Local energies of the spin-(3/2, 1, 3/2) Ising chain of linked triangles with a field along x

Each cell n ∈ ℤ has spins aₙ, bₙ and cₙ of lengths 3/2, 1 and 3/2 (ħ = 1), and

H = Σₙ [−aᶻₙbᶻₙ − bᶻₙcᶻₙ − aᶻₙcᶻₙ − 0.5 cᶻₙaᶻₙ₊₁ − 2 (aˣₙ + bˣₙ + cˣₙ)].

Bound the ground-state energy per cell, e, by Barta's inequality with Jastrow functions.

Bounds are rounded outwards (lower ones down, upper ones and ⟨H⟩ up), but a fraction's decimal after ≈ is rounded to the nearest. Gaps come from the printed bounds.

No off-diagonal element in the z basis is positive. The ground state is then nonnegative, so for any ψ > 0, e is an average of the local energy Hψ/ψ per cell over configurations, and at least its minimum. For spins of length s and z component m, put ψ = φ Π √binomial(2s, s + m). A step from m to m ± 1 then contributes s ∓ m in place of a square root. A pattern lists the sites in the order a₁, b₁, c₁, a₂, … and repeats. In patterns, +, 0 and − are m = 1, 0 and −1. Single and double arrows are m = ±½ and ±3/2.

For φ = 1 the local energy is −14.375 on ⇑+⇑, −11.125 on ⇑+↑, −7.875 on ⇑+↓, −4.625 on ⇑+⇓ and −11.375 on ⇑0⇑, and a search of all patterns finds nothing lower than −14.375.

For φ = Πₙ u^((aᶻₙ)² + (cᶻₙ)²) v^((bᶻₙ)²), lowering aᶻₙ multiplies φ by u^(−2aᶻₙ + 1); lowering bᶻₙ, by v^(−2bᶻₙ + 1); lowering cᶻₙ, by u^(−2cᶻₙ + 1) (with the values before the move).

pattern | local energy | at u = 7/5, v = 4/3
⇑+⇑ | −6.375 − 6u⁻² − 2v⁻¹ | −10.9362
⇑+↑ | −5.125 − 3u⁻² − 2v⁻¹ − u² | −10.1156
⇑+↓ | −1.875 − 3u⁻² − 2v⁻¹ − u² | −6.8656
⇑+⇓ | 3.375 − 6u⁻² − 2v⁻¹ | −1.1862
↑+↑ | −5.375 − 2(v⁻¹ + u²) | −10.7950
↑0↑ | −4.375 − 2(v + u²) | −10.9617

Each piece of the local energy depends on at most three consecutive spins, so a configuration is a path through overlapping words, and the lowest is a cycle. The table shows a few, including the lowest from a search of them all, the pattern ↑0↑, so e ≥ −6577/600 ≈ −10.9617.

For φ = Πₙ u^((aᶻₙ)² + (cᶻₙ)²) v^(2 (aᶻₙbᶻₙ + bᶻₙcᶻₙ)) w^((bᶻₙ)²) t^(2 cᶻₙaᶻₙ₊₁), lowering aᶻₙ multiplies φ by u^(−2aᶻₙ + 1) v^(−2bᶻₙ) t^(−2cᶻₙ₋₁); lowering bᶻₙ, by v^(−2aᶻₙ − 2cᶻₙ) w^(−2bᶻₙ + 1); lowering cᶻₙ, by u^(−2cᶻₙ + 1) v^(−2bᶻₙ) t^(−2aᶻₙ₊₁).

pattern | local energy | at u = 6/5, v = 10/9, w = 5/4, t = 10/9
⇑+⇑ | −6.375 − 6u⁻²v⁻²t⁻³ − 2v⁻⁶w⁻¹ | −9.6857
⇑+↑ | −3.125 − 3u⁻²v⁻²t⁻¹ − 2(v⁻⁴w⁻¹ + v⁻²t⁻³) − u²v²t³ | −9.3131
⇑+↓ | 0.125 − 3u⁻²v⁻²t − 2(v⁻²w⁻¹ + v²t³) − u²v⁻²t⁻³ | −7.2833
⇑+⇓ | 3.375 − 3(u⁻²v⁻²t³ + u⁻²v²t³) − 2w⁻¹ | −4.0680
⇑+⇑↑+↑ | −3.625 − 3u⁻²v⁻²t⁻¹ − v⁻⁶w⁻¹ − v⁻²w⁻¹ − 2v⁻²t⁻³ − u²v²t³ | −9.8365
⇑+⇑↑0↑ | −3.125 − 3u⁻²v⁻²t⁻¹ − v⁻⁶w⁻¹ − 0.5(v⁻²w + v²w) − 2t⁻³ − u²t³ | −9.7801
⇑0⇑↑+↑ | −2.125 − 3u⁻²t⁻¹ − 0.5(v⁻⁶w + v⁶w) − v⁻²w⁻¹ − 2v⁻²t⁻³ − u²v²t³ | −9.7758
⇑0⇑⇓0⇓ | −1.125 − 6u⁻²t³ − v⁻⁶w − v⁶w | −9.8570

With words of three spins, the search finds no cycle below the pattern ⇑0⇑⇓0⇓, so e ≥ −9.8570.

A matrix-product state of bond dimension 32 gives e ≤ −8.941. Each row below optimizes one factor for every product of z components of its type and of even degree. Distances count places in the order above. The factors printed above were simplified, so a row of the same type can do better. A gap is the distance to −8.941 as a fraction of |e| ≈ 8.941.

products | factors | e ≥ | gap | some lowest patterns | ⟨H⟩ in ψ | time
one site | 3 | −10.937 | 22% | ⇑+⇑, ↑+↑, ↑0↑ | −7.083 | 0.02 s
pairs, distance ≤ 1 | 6 | −9.776 | 9.3% | ⇑+⇑, ⇑+⇑↑+↑, ⇑+⇑↑0↑ | −8.202 | 0.04 s
pairs, distance ≤ 2 | 9 | −9.334 | 4.4% | ⇑+⇑, ⇑+↑, ⇑0⇑ | −8.652 | 0.09 s
pairs, distance ≤ 3 | 12 | −9.261 | 3.6% | ⇑0⇑, ⇑+⇑⇓−⇓, ↓−↓⇓−⇓ | not computed | 0.3 s
degree ≤ 4, distance ≤ 1 | 13 | −9.642 | 7.8% | ⇑+⇑, ↑+↑, ↑0↑ | −8.287 | 0.1 s

So local energies and that state give −9.261 ≤ e ≤ −8.941. The lower bound comes from the optimized factors of the row “pairs, distance ≤ 3”, by a separate certificate that is not printed. For comparison, locally translation-invariant density matrices on four spins give e ≥ −8.989 (0.4 s), a gap of 0.048, which is 6.7 times narrower than the 0.320 of local energies. Altogether, with those density matrices, −8.989 ≤ e ≤ −8.941.